Low levels of a sum of two powers, bounded by tangent power laws

In the continuum in three dimensions, H = −∇² + V(r) (ħ = 1, mass ½), with V(r) = r^(3/2) − 0.2/√r. A level (n,ℓ) has n radial nodes and angular momentum ℓ. Bound (0,0), (0,1), (0,2), (1,1), (0,3), (2,0), (1,2), (0,4) and (2,1), with errors relative to each level's kinetic energy.

Bounds are rounded outwards (lower ones down, upper ones up). Errors and gaps come from the printed numbers.

Here V′ = 0.1/r^(3/2) + 1.5√r is positive, and V″ = 0.15(5 − 1/r²)/√r. If V is a convex function of h(r), each tangent c + a h lies below V and bounds every level from below, by min–max. Concavity gives upper bounds. Any contact radius t is valid. The tables round the best t, and give the tangent's a and c, the level in the potential a h, and the bound that results. Errors are measured from the middle of the node count's intervals, in the last table.

For h = −1/r, rV″ + 2V′ = 0.05/r^(3/2) + 3.75√r is positive, so V is convex in h. Then a = 0.1√t (1 + 15t²) and c = 2.5t^(3/2) − 0.1/√t. The Coulomb levels give E ≥ c − 0.25a²/N², with N = n + ℓ + 1. This is best where t³V′ = 0.1t^(3/2) (1 + 15t²) equals 2N².
level | N | t | a | c | level of a h | lower | error
(0,0) | 1 | 1.07 | 1.87988 | 2.670 | −0.883 | 1.78 | 62%
(0,1) | 2 | 1.6 | 4.9837 | 4.981 | −1.552 | 3.42 | 37%
(0,2) | 3 | 2 | 8.627 | 7.000 | −2.067 | 4.93 | 26%
(1,1) | 3 | 2 | 8.627 | 7.000 | −2.067 | 4.93 | 63%
(0,3) | 4 | 2.4 | 13.54 | 9.231 | −2.865 | 6.36 | 20%
(2,0) | 3 | 2 | 8.627 | 7.000 | −2.067 | 4.93 | 89%
(1,2) | 4 | 2.4 | 13.54 | 9.231 | −2.865 | 6.36 | 51%
(0,4) | 5 | 2.7 | 18.132 | 11.031 | −3.288 | 7.74 | 16%
(2,1) | 4 | 2.4 | 13.54 | 9.231 | −2.865 | 6.36 | 74%

For h = r², rV″ − V′ = −0.25/r^(3/2) − 0.75√r is negative, so V is concave in h. Then a = 0.05(1/t² + 15)/√t and c = 0.25(t^(3/2) − 1/√t). The oscillator gives E ≤ c + M√a, with M = 4n + 2ℓ + 3. This is best where t³V′ = 0.1t^(3/2) (1 + 15t²) equals 0.5M².
level | M | t | a | c | level of a h | upper | error
(0,0) | 3 | 1.35 | 0.6691 | 0.177 | 2.454 | 2.64 | 11%
(0,1) | 5 | 1.82 | 0.5671 | 0.429 | 3.765 | 4.20 | 5.8%
(0,2) | 7 | 2.2 | 0.512615 | 0.64723 | 5.01180 | 5.660 | 3.9%
(1,1) | 9 | 2.6 | 0.4697 | 0.893 | 6.168 | 7.07 | 8.2%
(0,3) | 9 | 2.6 | 0.469717 | 0.8931 | 6.1682 | 7.062 | 3.0%
(2,0) | 11 | 2.9 | 0.4439 | 1.088 | 7.329 | 8.42 | 9.6%
(1,2) | 11 | 2.9 | 0.4439 | 1.088 | 7.329 | 8.42 | 6.7%
(0,4) | 11 | 2.9 | 0.44391 | 1.0878 | 7.3289 | 8.417 | 2.4%
(2,1) | 13 | 3.2 | 0.4220 | 1.291 | 8.445 | 9.74 | 8.6%

For h = −1/√r, rV″ + 3V′/2 = 3√r is positive, so V is convex in h. Then a = 0.2 + 3t² and c = 4t^(3/2). By scaling, E ≥ c + ε a^(4/3), where ε is a node-count bound for −∇² − 1/√r.
level | ε | t | a | c | level of a h | lower | error
(0,0) | −0.43805 | 1.14 | 4.0988 | 4.869 | −2.873 | 1.99 | 44%
(0,1) | −0.28662 | 1.65 | 8.368 | 8.478 | −4.869 | 3.60 | 27%
(0,2) | −0.22151 | 2.1 | 13.43 | 12.173 | −7.071 | 5.10 | 19%
(1,1) | −0.20981 | 2.2 | 14.72 | 13.053 | −7.569 | 5.48 | 45%
(0,3) | −0.18401 | 2.4 | 17.48 | 14.872 | −8.348 | 6.52 | 15%
(2,0) | −0.19756 | 2.3 | 16.07 | 13.952 | −8.012 | 5.94 | 60%
(1,2) | −0.17682 | 2.5 | 18.95 | 15.811 | −8.933 | 6.87 | 37%
(0,4) | −0.15918 | 2.8 | 23.720 | 18.741 | −10.849 | 7.89 | 12%
(2,1) | −0.16942 | 2.6 | 20.48 | 16.769 | −9.493 | 7.27 | 52%

For h = r^(3/2), rV″ − V′/2 = −0.2/r^(3/2) is negative, so V is concave in h. Then a = 1/(15t²) + 1 and c = −4/(15√t). By scaling, E ≤ c + ε a^(4/7), where ε is a node-count bound for −∇² + r^(3/2).
level | ε | t | a | c | level of a h | upper | error
(0,0) | 2.7081 | 1.32 | 1.03826 | −0.2321 | 2.7668 | 2.535 | 1.7%
(0,1) | 4.2509 | 1.8 | 1.020576 | −0.198762 | 4.300663 | 4.1020 | 0.51%
(0,2) | 5.7052 | 2.2 | 1.013774 | −0.17979 | 5.74997 | 5.5702 | 0.24%
(1,1) | 6.9661 | 2.5 | 1.01067 | −0.1687 | 7.0085 | 6.840 | 0.55%
(0,3) | 7.1001 | 2.5 | 1.010667 | −0.16865 | 7.14328 | 6.9747 | 0.14%
(2,0) | 8.2269 | 2.8 | 1.0085 | −0.1594 | 8.2668 | 8.108 | 0.77%
(1,2) | 8.3108 | 2.8 | 1.0085 | −0.1594 | 8.3511 | 8.192 | 0.33%
(0,4) | 8.4507 | 2.9 | 1.007927 | −0.15659 | 8.48891 | 8.3324 | 0.088%
(2,1) | 9.521 | 3.1 | 1.00694 | −0.1515 | 9.5587 | 9.408 | 0.47%

A validated node count gives the true levels. They are shown with the gap between the best bounds above, the uncertified kinetic energy and mean radius, and the local power 1 + rV″/V′ there:
level | E between | envelope gap | ⟨T⟩ | ⟨r⟩ | power
(0,0) | 2.5146 and 2.5147 | 46% | 1.19 | 1.26 | 1.42
(0,1) | 4.09254 and 4.09255 | 27% | 1.84 | 1.75 | 1.46
(0,2) | 5.56439 and 5.56440 | 19% | 2.47 | 2.15 | 1.47
(1,1) | 6.8235 and 6.8236 | 45% | 3.01 | 2.40 | 1.48
(0,3) | 6.97053 and 6.97054 | 15% | 3.06 | 2.50 | 1.48
(2,0) | 8.0805 and 8.0806 | 61% | 3.55 | 2.65 | 1.48
(1,2) | 8.1801 and 8.1802 | 37% | 3.58 | 2.72 | 1.48
(0,4) | 8.32921 and 8.32922 | 12% | 3.64 | 2.82 | 1.48
(2,1) | 9.3885 and 9.3886 | 52% | 4.10 | 2.94 | 1.48

Of the eight steps between these levels in order of energy, the envelopes prove (0,0) < (0,1) and (0,1) < (0,2). Convexity in −1/r itself (Baumgartner–Grosse–Martin) puts (1,1) above (0,2), (2,0) above (1,1), (1,2) above (0,3) and (2,1) above (1,2), in fact by 1.3, 1.3, 1.2 and 1.2. Concavity in r² puts (1,1) below (0,3), (2,0) below (1,2) and (1,2) below (0,4), in fact by 0.15, 0.10 and 0.15.